Which solvable potential comes closest to the cosh potential in two dimensions?

In the continuum in two dimensions, H = −∇² + V(r) (ħ = 1, mass ½), with V(r) = 0.5 cosh(r). With n radial nodes, bound the levels (n = 0, m = 0), (n = 1, m = 0), (n = 1, |m| = 1) and (n = 2, m = 0) by pointwise comparison with solvable potentials. Errors, in brackets, are relative to the kinetic energy.

Bounds are rounded outwards (lower ones down, upper ones up). Errors and the gap come from the printed numbers.

Let U be V plus the centrifugal term. If U − W ≥ c everywhere, min–max puts each level above c plus W's level, and U − W ≤ c puts it below. Each c is proved in interval arithmetic, for rounded parameters. Only some of the forms tried are listed. On each side the last is the best, leaving aside any that barely improves on a simpler one. Errors are measured from the middle of the node count's interval.

For n = 0, m = 0, U = 0.5 cosh(r) − 0.25/r², and a validated node count gives 1.6463 < E < 1.6464, with a kinetic energy near 0.639.
- The oscillator form, W = s(s − 1)/r² + b²r², has the level b(4n + 2s + 1). With s = 0.5 and b = 0.574: W = −0.25/r² + 0.329476r² and U − W ≥ 0.4285, tightest at r ≈ 1.3. Adding 0.574·2 ≈ 1.1480 gives E ≥ 1.576 (11%).
- From below, the search found no gain from moving s away from 0.5 in the oscillator form.
- The trigonometric Rosen–Morse form, W = s(s − 1)α²/sin²(αr) − bα cot(αr), has the level −b²/(2n + 2s)² + α²(n + s)² inside a wall at π/α. With α = 1.1, s = 1.03 and b = 0.887: W = 0.037389/sin²(1.1r) − 0.9757 cot(1.1r) and U − W ≤ 1.0579, tightest at r ≈ 0.62 and 2.1. Adding 1.133² − (0.887/2.06)² ≈ 1.0983 gives E ≤ 2.157 (80%).
The gap is 91%. This is how far the two best curves lie from U:
r | 0.18 | 0.52 | 1.1 | 1.7 | 2.4
probability inside r | 2% | 15% | 53% | 84% | 98%
oscillator, below | 0.07 | 0.05 | 0.01 | 0.03 | 0.45
trigonometric Rosen–Morse, above | 4.37 | 0.03 | 0.10 | 0.07 | 0.26

For n = 1, m = 0, U = 0.5 cosh(r) − 0.25/r², and a validated node count gives 4.416 < E < 4.417, with a kinetic energy near 2.34.
- Oscillator, with s = 0.5 and b = 0.692: W = −0.25/r² + 0.478864r² and U − W ≥ −0.04, tightest at r ≈ 2.1. Adding 0.692·6 ≈ 4.152 gives E ≥ 4.11 (13%).
- Trigonometric Rosen–Morse, with α = 0.89, s = 1.18 and b = 1.64: W = 0.16824204/sin²(0.89r) − 1.4596 cot(0.89r) and U − W ≤ 1.731, tightest at r ≈ 0.55 and 2.7. Adding 1.9402² − (1.64/4.36)² ≈ 3.623 gives E ≤ 5.36 (40%).

For n = 1, |m| = 1, U = 0.5 cosh(r) + 0.75/r², and a validated node count gives 6.002 < E < 6.003, with a kinetic energy near 3.37.
- Oscillator, with s = 1.5 and b = 0.741: W = 0.75/r² + 0.549081r² and U − W ≥ −0.388, tightest at r ≈ 2.3. Adding 0.741·8 ≈ 5.928 gives E ≥ 5.54 (14%).
- Trigonometric Rosen–Morse, with α = 0.77, s = 1.97 and b = 2.59: W = 1.13297261/sin²(0.77r) − 1.9943 cot(0.77r) and U − W ≤ 1.275, tightest at r ≈ 0.86 and 2.9. Adding 2.2869² − (2.59/5.94)² ≈ 5.040 gives E ≤ 6.32 (9.4%).

For n = 2, m = 0, U = 0.5 cosh(r) − 0.25/r², and a validated node count gives 7.780 < E < 7.781, with a kinetic energy near 4.56.
- Oscillator, with s = 0.5 and b = 0.782: W = −0.25/r² + 0.611524r² and U − W ≥ −0.757, tightest at r ≈ 2.5. Adding 0.782·10 ≈ 7.820 gives E ≥ 7.06 (16%).
- Trigonometric Rosen–Morse, with α = 0.79, s = 1.33 and b = 2.51: W = 0.27391749/sin²(0.79r) − 1.9829 cot(0.79r) and U − W ≤ 2.487, tightest at r ≈ 0.53 and 3.2. Adding 2.6307² − (2.51/6.66)² ≈ 6.779 gives E ≤ 9.27 (33%).

By these comparisons, the step from (n = 1, |m| = 1) up to (n = 2, m = 0) is between 0.7 and 3.8, which proves their order.